Frustrated array of π junctions at offset charge 1/2 on the ruby lattice: moment bootstrap

On the infinite ruby lattice (the 3.4.6.4 tiling), each site has a phase θ and an integer charge n = −i∂/∂θ. A site has 2 hexagon bonds and 2 triangle bonds. With ν = n − 1/2 and θ_ij = θ_i − θ_j,
H = ½ Σ ν_i² + ¼ Σ_hexagon cos θ_ij + (1/16) Σ_triangle cos θ_ij.
Bound the ground-state energy per site, e.

Bounds and proved ranges are rounded outwards (lower ends down, upper ends up). Gaps come from the rounded bounds.

A first lower bound is an uncertainty relation. Let C + iS = −¼ Σ_hexagon exp i(θ − θ_j) − (1/16) Σ_triangle exp i(θ − θ_j) around a site, so that C² + S² ≤ 25/64. For A = ν − i(2/3)S, A†A ≥ 0 reads ν² ≥ (2/3)C − (4/9)S². A site's energy is at least ½ν² − ½C ≥ (2/9)C² − (1/6)C − 25/288, so e ≥ −17/144. Using instead ν² ≥ 1/4 and C ≤ 5/8 gives −3/16.

Trial states give the upper bounds 0.0374 from a mean-field product with ⟨n⟩ = 0.50 and |⟨exp iθ⟩| = 0.62 to 0.64; 0.0276 from a product of clusters of 3 sites.

The bootstrap works with the moments of a large periodic lattice's ground state, which stays a ground state when averaged over the space group, complex conjugation, the global phase and (θ, ν) → (−θ, −ν). Let 1 be a neighbour of site 0 across a hexagon bond and 2 be a neighbour across a triangle bond, with a prime for another such neighbour, and average over the choices. Products are Weyl-ordered. Then
e = ½⟨ν²⟩ + ¼⟨cos(θ₀ − θ₁)⟩ + (1/16)⟨cos(θ₀ − θ₂)⟩.
Minimizing this under constraints that the ground state obeys gives a lower bound. For any operators O, the matrix ⟨O†O′⟩ is positive (positivity), and ⟨[H, O]⟩ = 0 (stationarity). As no O can lower the energy, the matrix G(O, O′) = ½⟨O†[H, O′] + O′†[H, O]⟩ is positive too (stability). For example,
⟨[H, ν₀ exp i(θ₀ − θ₁)]⟩ = 1/8 + (1/8)⟨cos(θ₁ − θ₁′)⟩ + (1/16)⟨cos(θ₁ − θ₂)⟩ − ⟨ν₀ν₁ cos(θ₀ − θ₁)⟩ + ⟨ν₀² cos(θ₀ − θ₁)⟩ − (1/8)⟨cos(2θ₀ − 2θ₁)⟩ − (1/8)⟨cos(2θ₀ − θ₁ − θ₁′)⟩ − (1/16)⟨cos(2θ₀ − θ₁ − θ₂)⟩ = 0
⟨[H, ν₀ exp i(θ₀ − θ₂)]⟩ = 1/32 + ¼⟨cos(θ₁ − θ₂)⟩ + (1/32)⟨cos(θ₂ − θ₂′)⟩ − ⟨ν₀ν₂ cos(θ₀ − θ₂)⟩ + ⟨ν₀² cos(θ₀ − θ₂)⟩ − (1/32)⟨cos(2θ₀ − 2θ₂)⟩ − ¼⟨cos(2θ₀ − θ₁ − θ₂)⟩ − (1/32)⟨cos(2θ₀ − θ₂ − θ₂′)⟩ = 0
G(ν, ν) = −¼⟨cos(θ₀ − θ₁)⟩ − (1/16)⟨cos(θ₀ − θ₂)⟩
G(exp(iθ), exp(iθ)) = 1/2
G(ν exp(iθ), ν exp(iθ)) = 1/8 + (3/2)⟨ν²⟩ − ¼⟨cos(θ₀ − θ₁)⟩ − (1/16)⟨cos(θ₀ − θ₂)⟩
G(exp(iθ), ν exp(iθ)) = 1/4 + ⟨ν²⟩

The first rung is positivity for the operators 1, ν₀, and ν_j and exp ±iθ_0j for the 4 neighbours j of site 0. Later rungs add stationarity and stability, which grow with the moments in use, and these groups of operators (not counting any that the first rung has):
phases (25 operators): exp iθ within three steps
far (30 operators): ν and exp iθ_ij on bonds with an end within one step
two-step (28 operators): exp iθ_ik for two-step paths ijk that contain site 0
doubles (44 operators): exp 2iθ_ij on bonds at site 0, and exp ±i(θ_ji + θ_jk) for paths ijk that contain site 0
kicks (26 operators): exp iθ_i times 1, ν_i, ν_j or exp iθ_ij on the same bonds
currents (16 operators): ν_i exp ±iθ_ij there
integers: ⟨O†N(N − 1)O′⟩ is positive for phase factors O, as N = n₀ or n₀ + n_j is a whole number
Each dual certificate is checked in interval arithmetic. Its residual is controlled by a priori bounds from ⟨ν²⟩ ≤ 0.88, which holds because e is at most the energy of n = 0.

Each row keeps the earlier constraints. Where there was a choice, the first column shows the gap that each candidate would leave, and the best was taken. Gaps to 0.0276 are relative to the best trial state's gain over the state n = 0, which is 1/8 − 0.0276 = 0.0974.
gap if added | added | moments | largest matrix | e ≥ | gap | seconds (other candidates excluded)
– | first rung | 17 | 14 | −0.0828 | 113% | 0.01
phases 113%, far 109%, two-step 100%, doubles 89%, kicks 82%, currents 82%, integers 86%, stationarity 113%, stability 113% | kicks | 60 | 26 | −0.0521 | 82% | 0.02
phases 78%, far 81%, two-step 81%, doubles 82%, currents 82%, integers 48%, stationarity 80%, stability 81% | integers | 125 | 26 | −0.0187 | 48% | 0.05
phases 38%, far 47%, two-step 47%, doubles 47%, currents 40%, stationarity 43%, stability 44% | phases | 197 | 46 | −0.0098 | 38% | 0.08
far 38%, two-step 38%, doubles 38%, currents 30%, stationarity 34%, stability 36% | currents | 201 | 46 | −0.0020 | 30% | 0.1
far 30%, two-step 29%, doubles 30%, stationarity 30%, stability 30% | two-step | 458 | 58 | −0.0009 | 29% | 0.2
far 29%, doubles 29%, stationarity 29%, stability 29% | doubles | 743 | 102 | −0.0007 | 29% | 0.7
far 29%, stationarity 29%, stability 29% | far | 956 | 130 | −0.0003 | 29% | 1
stationarity 28%, stability 28% | stationarity | 956 | 130 | 0.0004 | 28% | 2
– | stability | 1590 | 130 | 0.0008 | 28% | 6
The last rung has 153 stationarity equations. Its gap is 68% without integers, 30% without currents, 29% without two-step, 29% without doubles and still 28% without any one of far, stationarity, stability, kicks or phases.

Some optimal moments of the first and last rungs follow. They are uncertified, and quantities at an optimum use their unrounded values. Extremizing a moment on the last rung, with the energy held below the best trial state's, proves a range for it. A dash marks a first-rung moment that isn't in e, or a range that wasn't calculated.
moment | first rung | last rung | proved range
⟨ν²⟩ | 0.10 | 0.28 | 0.25 to 0.37
⟨cos(θ₀ − θ₁)⟩ | −0.47 | −0.50 | −0.56 to −0.35
⟨cos(θ₀ − θ₂)⟩ | −0.26 | −0.23 | −0.28 to 0.22
⟨ν₀ν₁⟩ | – | −0.091 | –
⟨cos(2θ₀ − 2θ₁)⟩ | – | 0.043 | –
At the last optimum, G(exp(iθ), ν exp(iθ))² ≤ G(exp(iθ), exp(iθ)) G(ν exp(iθ), ν exp(iθ)) reads 0.531² ≤ 0.500 × 0.687. In all, 0.0008 ≤ e ≤ 0.0276.

With kicks, integers, phases, currents and two-step added, at other Josephson couplings:
factor | e ≥ | trial state's e | ⟨ν²⟩
1/4 | 0.0973 | 0.1045 | 0.249 to 0.279
1/2 | 0.067 | 0.082 | 0.249 to 0.322
2 | −0.160 | −0.104 | 0.25 to 0.63
4 | −0.528 | −0.442 | 0.29 to 0.95